The equation of state of the ionic Hubbard model on the chain

Spin-½ electrons move on an infinite one-dimensional lattice with sites A and B in each cell. Each cell's bonds, with the far end's cell offset in brackets, are A–B, B–A(1). Each site has two bonds.

  H = −Σ_bonds t T_ij + Σ_sites [U d_i + ε n_i],

with T_ij = Σ_σ (c†_iσ c_jσ + h.c.), n_i = n_i↑ + n_i↓ and d_i = n_i↑ n_i↓. Here t = 1 and U = 2; ε = −1 on A; ε = 1 on B. Let e(n) be the ground-state energy per site at n electrons per site. What do bounds on it prove about the chemical potential, the charge gap at n = 3/2 and phase separation?

Bounds are rounded outwards (lower ones down, upper ones up), and the lines' intercepts down. Percentages come from the printed numbers.

Lower bounds come from Anderson's argument. In a symmetry-averaged state equivalent terms have equal means, so one cell of H − μ Σ n_i has the same mean as any cluster operator h with the same total coefficient for each type of term. That mean is at least the lowest level of h over all particle numbers. The coefficients are optimized on the sites A0 B0 A1 B1, and then on A0 B0 A1 B1 A2 B2 A3, there with T_ij and S_i·S_j allowed on further pairs (S_i the spin at i), in 1 s a point. Sites are named by position, so B1 is site B of cell 1. Upper bounds are from matrix-product states of bond dimension up to 56. The gap between the two is given relative to the energy that the upper bound gains over uncorrelated sites, filled at random so as to minimize just the on-site terms.

At n = 3/2, with sites numbered from 1 as listed, the coefficients on four sites, at μ = 3.14, round to
  h = −0.55 T_12 − T_23 − 0.45 T_34 + 0.42 d_1 + 1.58 d_3 + 2.01 d_2 − 0.01 d_4 − 0.87 n_1 − 3.27 n_3 − 2.13 n_2 − 0.01 n_4.
With 0, 1, 2, … electrons the lowest levels are about 0.00, −3.92, −7.05, −8.29, −9.32, −9.434, −9.455, −9.21, −8.56. The proved minimum gives e ≥ [−9.4551 + 3.14 × 3]/2 ≥ −0.0176. A separate certificate, not shown, has less rounded coefficients, and its own minimum over all particle numbers gives −0.0175.

The table's other lower bounds, including all those on 7 sites, come from separate certificates that are not shown. Unless stated otherwise, what follows uses the better lower bound in each row. Each certificate holds at every density, as a line of slope μ below e(n).
n | lower bound, 4 sites | lower bound, 7 sites | upper bound | uncorrelated sites | gap | the better bound's line
1/4 | −0.5591 | −0.5407 | −0.5292 | −0.2500 | 4.1% | −0.0282 − 2.05n
1/2 | −1.0175 | −0.9508 | −0.9331 | −0.5000 | 4.1% | −0.2908 − 1.32n
3/4 | −1.1819 | −1.1322 | −1.1068 | −0.2500 | 3.0% | −0.9057 − 0.302n
1 | −1.1582 | −1.0733 | −1.0600 | 0 | 1.3% | −2.0143 + 0.941n
7/6 | −0.8585 | −0.8063 | −0.7824 | 0.1667 | 2.5% | −3.0382 + 1.913n
5/4 | −0.6819 | −0.6333 | −0.6068 | 0.2500 | 3.1% | −3.4358 + 2.242n
3/2 | −0.0175 | 0.0474 | 0.0669 | 0.5000 | 4.5% | −4.7781 + 3.217n
5/3 | 0.6194 | 0.6336 | 0.6522 | 1.0000 | 5.3% | −5.4914 + 3.675n
7/4 | 0.9409 | 0.9591 | 0.9708 | 1.2500 | 4.2% | −6.0864 + 4.026n
Exactly, e(0) = 0 and e(2) = 2.

Since e is convex, its slopes on either side of n lie between those of any chords to a lower and a higher density. The best chords give:
  n = 1/4: μ ≥ (−0.5407 − 0)/0.25 ≥ −2.17 and μ ≤ (−0.9331 + 0.5407)/0.25 ≤ −1.56
  n = 1/2: μ ≥ (−0.9508 + 0.5292)/0.25 ≥ −1.69 and μ ≤ (−1.1068 + 0.9508)/0.25 ≤ −0.62
  n = 3/4: μ ≥ (−1.1322 + 0.9331)/0.25 ≥ −0.80 and μ ≤ (−1.0600 + 1.1322)/0.25 ≤ 0.29
  n = 1: μ ≥ (−1.0733 + 1.1068)/0.25 ≥ 0.13 and μ ≤ (−0.7824 + 1.0733)/(1/6) ≤ 1.75
  n = 7/6: μ ≥ (−0.8063 + 1.0600)/(1/6) ≥ 1.52 and μ ≤ (−0.6068 + 0.8063)/(1/12) ≤ 2.40
  n = 5/4: μ ≥ (−0.6333 + 0.7824)/(1/12) ≥ 1.78 and μ ≤ (0.0669 + 0.6333)/0.25 ≤ 2.81
  n = 3/2: μ ≥ (0.0474 + 0.6068)/0.25 ≥ 2.61 and μ ≤ (0.6522 − 0.0474)/(1/6) ≤ 3.63
  n = 5/3: μ ≥ (0.6336 − 0.0669)/(1/6) ≥ 3.40 and μ ≤ (0.9708 − 0.6336)/(1/12) ≤ 4.05
  n = 7/4: μ ≥ (0.9591 − 0.6522)/(1/12) ≥ 3.68 and μ ≤ (2 − 0.9591)/0.25 ≤ 4.17
The charge gap at n = 3/2, the jump of the slope, is at most 3.63 − 2.61 = 1.02. Chords cannot show that it is positive.

If two densities coexist, e is linear between them. That rules out these pairs, and any that enclose them:
  0 and 1/2: mixed with weights 1/2 and 1/2, they have energy at least −0.4754, but e(1/4) ≤ −0.5292;
  1/4 and 3/4: mixed with weights 1/2 and 1/2, they have energy at least −0.8365, but e(1/2) ≤ −0.9331;
  1/2 and 1: mixed with weights 1/2 and 1/2, they have energy at least −1.0121, but e(3/4) ≤ −1.1068;
  3/4 and 7/6: mixed with weights 2/5 and 3/5, they have energy at least −0.9367, but e(1) ≤ −1.0600;
  1 and 5/4: mixed with weights 1/3 and 2/3, they have energy at least −0.7800, but e(7/6) ≤ −0.7824;
  7/6 and 3/2: mixed with weights 3/4 and 1/4, they have energy at least −0.5929, but e(5/4) ≤ −0.6068;
  5/4 and 5/3: mixed with weights 2/5 and 3/5, they have energy at least 0.1268, but e(3/2) ≤ 0.0669;
  3/2 and 7/4: mixed with weights 1/3 and 2/3, they have energy at least 0.6552, but e(5/3) ≤ 0.6522;
  5/3 and 2: mixed with weights 3/4 and 1/4, they have energy at least 0.9752, but e(7/4) ≤ 0.9708.

At a given μ the density minimizes e − μn. A line a + sn and a trial value Φ of e − μn then require a + (s − μ)n ≤ Φ.
  At μ = −1 the state with n = 1/2 reaches −0.4331, so n ≥ (−0.4331 + 0.2908)/(−1.32 + 1) ≥ 0.44 and n ≤ (−0.4331 + 0.9057)/(−0.302 + 1) ≤ 0.68.
  At μ = 0.5 the state with n = 1 reaches −1.5600, so n ≥ (−1.5600 + 0.9057)/(−0.302 − 0.5) ≥ 0.81 and n ≤ (−1.5600 + 2.0143)/(0.941 − 0.5) ≤ 1.04.
  At μ = 1.5 the state with n = 1 reaches −2.5600, so n ≥ (−2.5600 + 2.0143)/(0.941 − 1.5) ≥ 0.97 and n ≤ (−2.5600 + 3.0382)/(1.913 − 1.5) ≤ 1.16.
  At μ = 3 the state with n = 3/2 reaches −4.4331, so n ≥ (−4.4331 + 3.4358)/(2.242 − 3) ≥ 1.31 and n ≤ (−4.4331 + 5.4914)/(3.675 − 3) ≤ 1.57.